Euler–Rayleigh sums for a confined well in three dimensions

A particle in three dimensions is kept in r < 1, with ∂ψ/∂n = −4ψ at r = 1. It has H = p² − λv, with ħ = 1 and v = (1 − r)². Enclose the coupling λ₁ above which it has a negative level. Also bound the next such coupling λ₂ with the same symmetry.

Bounds are rounded outwards (lower ones down, upper ones up). Gaps and percentages come from the rounded numbers as printed.

The lowest state f is radial. Here ∇²f = f″ + 2f′/r, with weight r². The wall sets f′(1) = −4f(1). The regular solution of −∇²f = λvf is Σ(−λ)ᵏfₖ, with f₀ = 1, and each rⁿ in vfₖ puts rⁿ⁺²/((n + 2)(n + 3)) into fₖ₊₁. With cₖ = fₖ(1) + fₖ′(1)/4, Σ(−λ)ᵏcₖ is entire of order ½ and equals Π(1 − λ/λⱼ). Newton's identities give sₖ = Σλⱼ⁻ᵏ, and sₖ^(−1/k) < λ₁ < sₖ₋₁/sₖ.

Order 1:
  f₁ = r²/6 − r³/6 + r⁴/20
  c₁ = 1/4 − 7/24 + 1/10 = 7/120
  s₁ = c₁ = 7/120
so λ₁ ≥ 17.14.

Order 2:
  f₂ = r⁴/120 − r⁵/60 + 11r⁶/840 − r⁷/210 + r⁸/1440
  c₂ = 1/60 − 3/80 + 11/336 − 11/840 + 1/480 = 1/1120
  s₂ = c₁s₁ − 2c₂ = 49/14400 − 1/560 = 163/100800
so λ₁ ≥ 24.86 and λ₁ ≤ 36.08.

Order 3:
  f₃ = r⁶/5040 − r⁷/1680 + 23r⁸/30240 − r⁹/1890 + 47r¹⁰/221760 − 31r¹¹/665280 + r¹²/224640
  c₃ = 1/2016 − 11/6720 + 23/10080 − 13/7560 + 47/63360 − 31/177408 + 1/56160 = 71/11531520
  s₃ = c₁s₂ − c₂s₁ + 3c₃ = 163/1728000 − 1/19200 + 71/3843840 = 105023/1729728000
so λ₁ ≥ 25.442 and λ₁ ≤ 26.634.

So 25.442 ≤ λ₁ ≤ 26.634, a gap of 4.7% of λ₁ itself. Numerically (uncertified) λ₁ ≈ 25.5224. On the same scale the lower bounds 17.140, 24.860 and 25.442 miss it by 33%, 2.6% and 0.32%, and the upper bounds 36.080 and 26.634 by 41% and 4.4%.

Removing the first term from s₂, which works best, gives λ₂ ≥ (163/100800 − 1/26.634²)^(−1/2) ≥ 69.4, against about 124.2 (uncertified).